Lehmann's bounds on three ¹Σ⁺ levels of LiHe₂H⁶⁺ (line, R = 2 bohr)

Two electrons move in the continuum around fixed nuclei: Li, He(1), He(2) and H lie on a line in that order, with spacing R, where R = 2. In atomic units Ĥ = h₁ + h₂ + 1/r₁₂, with h = −∇²/2 − 3/r_Li − 2/r_He(1) − 2/r_He(2) − 1/r_H. Energies omit the nuclear repulsion, 2/2 + 4/2 + 6/2 + 2/4 + 6/4 + 3/6 = 8.5. The point group is C∞v, of whose rotations about the z axis only multiples of 45° are used to sort the states. In the sector ¹Σ⁺ (totally symmetric), the levels are E₀ ≤ E₁ ≤ …, with each multiplet counted once. Enclose the lowest few together.

Energy bounds are rounded outwards (lower ones and ρ down, upper ones up), and certified gaps are rounded up. Heights above E₀ and their percentages come from the printed bounds.

The states of h below −1.88 are counted by the eigenvalues above 1 of its Birman–Schwinger kernel. Expanding that in 1540 Sturmians, with a bound on the rest, shows that eigenvalue number 16 is at most 0.978, so there are only 15: 7×σ + 3×π + δ. Gaussian orbitals |i⟩ approximate those, and 5×σ + 3×π more allow for correlation. Bounds on their residuals prove h ≥ Σ eᵢ|i⟩⟨i| − 1.88(1 − P), where P projects on all 26. These are the main ones used below, with their radius about the centre of charge, their mean inverse distance from each kind of centre (which shows where they sit) and their e:

orbital | √⟨r²⟩ | ⟨1/r_Li⟩ | ⟨1/r_He(1)⟩ | ⟨1/r_He(2)⟩ | ⟨1/r_H⟩ | e
1σ | 2.28 | 2.97 | 0.52 | 0.25 | 0.17 | −6.187
2σ | 0.992 | 0.52 | 1.90 | 0.62 | 0.27 | −4.761
3σ | 1.84 | 0.30 | 0.68 | 1.89 | 0.47 | −4.192
4σ | 2.0 | 0.77 | 0.79 | 0.50 | 0.30 | −2.838
5σ | 2.8 | 0.43 | 0.61 | 0.47 | 0.54 | −2.499

Without repulsion a configuration has its bare energy, the sum of its e. A state with an electron outside P is only known to lie above −6.187 − 1.88 = −8.067, a ceiling on every bound from these orbitals. Bazley's projection restores part of the repulsion: by Cauchy–Schwarz, 1/r₁₂ is at least the operator that is (Q r₁₂ Q)⁻¹ on a set Q of configurations and 0 elsewhere, so that replacement lowers every level.

Alone in Q, a configuration is lifted by 1/⟨r₁₂⟩, which is less than its true ⟨1/r₁₂⟩, while the others stay at their bare energies. The lowest few are:

sector | configuration | bare | ⟨r₁₂⟩ | bare + 1/⟨r₁₂⟩ | ⟨1/r₁₂⟩
¹Σ⁺ | (1σ)² | −6.187 − 6.187 = −12.374 | 0.7451 | −11.03 | 1.85
¹Σ⁺ | 1σ 2σ | −6.187 − 4.761 = −10.948 | 2.232 | −10.50 | 0.537
¹Σ⁺ | 1σ 3σ | −6.187 − 4.192 = −10.379 | 3.756 | −10.11 | 0.306
¹Σ⁺ | (2σ)² | −4.761 − 4.761 = −9.522 | 1.222 | −8.70 | 1.16
¹Σ⁺ | 1σ 4σ | −6.187 − 2.838 = −9.025 | 2.146 | −8.56 | 0.767
¹Σ⁺ | 2σ 3σ | −4.761 − 4.192 = −8.953 | 1.803 | −8.40 | 0.783
¹Σ⁺ | 1σ 5σ | −6.187 − 2.499 = −8.686 | 3.488 | −8.40 | 0.416

That projection supplies a ρ ≤ Eₙ. Take the lowest n Ritz functions ψ of K correlated Gaussians, with upper bounds λ and residuals r = (Ĥ − λ)ψ. If their matrix of (Ĥ − x)(Ĥ − ρ) has k negative eigenvalues, then at least k levels lie between x and ρ, so Eₙ₋ₖ > x. That is Lehmann's bound. Even with half its kinetic energy, h is certified to stay above −13.9. So with T the electrons' kinetic energy and any s > 0, Ĥ + c ≥ (T + s)/2 for c = 27.8 + s/2. Dividing the product by Ĥ + c gives a weighted bound, in which (ρ + c)μ takes the place of ‖r‖² when x is near λ, for a certified μ ≥ 2⟨r|(T + s)⁻¹|r⟩. For comparison, "one by one" estimates the gap from applying that to single functions from the top down, each taking as its ρ the better of the result for the level above and Bazley's bound on it.

¹Σ⁺ has 12·13/2 (σ⊗σ) + 6·7/2 (π⊗π) + 1·2/2 (δ⊗δ) = 100 configurations. With Q made from the lowest orbitals:

orbitals | size of Q | E₀ ≥ | E₁ ≥ | E₂ ≥ | E₃ ≥
1 | 1 | −11.032 | −10.948 | −10.379 | −9.522
2 | 3 | −11.029 | −10.476 | −10.379 | −9.025
3 | 6 | −11.028 | −10.470 | −10.082 | −9.025
5 | 7 | −11.027 | −10.470 | −10.082 | −9.025
7 | 16 | −11.006 | −10.459 | −10.066 | −8.692
15 | 35 | −10.985 | −10.455 | −10.064 | −8.684
21 | 61 | −10.963 | −10.447 | −10.060 | −8.674
26 | 100 | −10.870 | −10.432 | −10.055 | −8.658

Take n = 3, ρ = −8.658, s = 10 and c = 32.8. In brackets is each Ritz value's gap to its weighted lower bound, with both rounded outwards:

K | λ₀ | λ₁ | λ₂ | seconds
12 | −10.669 (2.122) | −10.298 (1.956) | −9.927 (2.071) | 0.6
24 | −10.730 (0.284) | −10.367 (0.584) | −10.006 (0.714) | 1.2
48 | −10.740 (0.059) | −10.384 (0.097) | −10.031 (0.153) | 3.1
96 | −10.7420 (0.0070) | −10.387 (0.013) | −10.034 (0.020) | 9.6
192 | −10.74222 (0.00063) | −10.3881 (0.0012) | −10.0354 (0.0021) | 33
384 | −10.742248 (0.000083) | −10.38821 (0.00014) | −10.03548 (0.00024) | 140

At K = 384, the certified gaps compare with the estimates from the matrix's diagonal alone:

level | ‖r‖²/(ρ − λ) | unweighted gap | μ(ρ + c)/(ρ − λ) | weighted gap | one by one
E₀ | 0.428/2.084248 ≈ 0.21 | 0.21 | 7.16×10⁻⁶·24.142/2.084248 ≈ 8.3×10⁻⁵ | 0.000083 | 0.00045
E₁ | 0.467/1.73021 ≈ 0.27 | 0.28 | 9.79×10⁻⁶·24.142/1.73021 ≈ 0.00014 | 0.00014 | 0.00063
E₂ | 0.481/1.37748 ≈ 0.35 | 0.35 | 1.32×10⁻⁵·24.142/1.37748 ≈ 0.00023 | 0.00024 | 0.00023

level | leading configurations (uncertified) | best enclosure | height above E₀
E₀ | (1σ)² 77%, 1σ 2σ 21% | [−10.742331, −10.742248] | —
E₁ | 1σ 2σ 68%, (1σ)² 17% | [−10.38835, −10.38821] | [0.353898, 0.354121] (±0.031%)
E₂ | 1σ 3σ 86%, 1σ 2σ 9% | [−10.03572, −10.03548] | [0.706528, 0.706851] (±0.023%)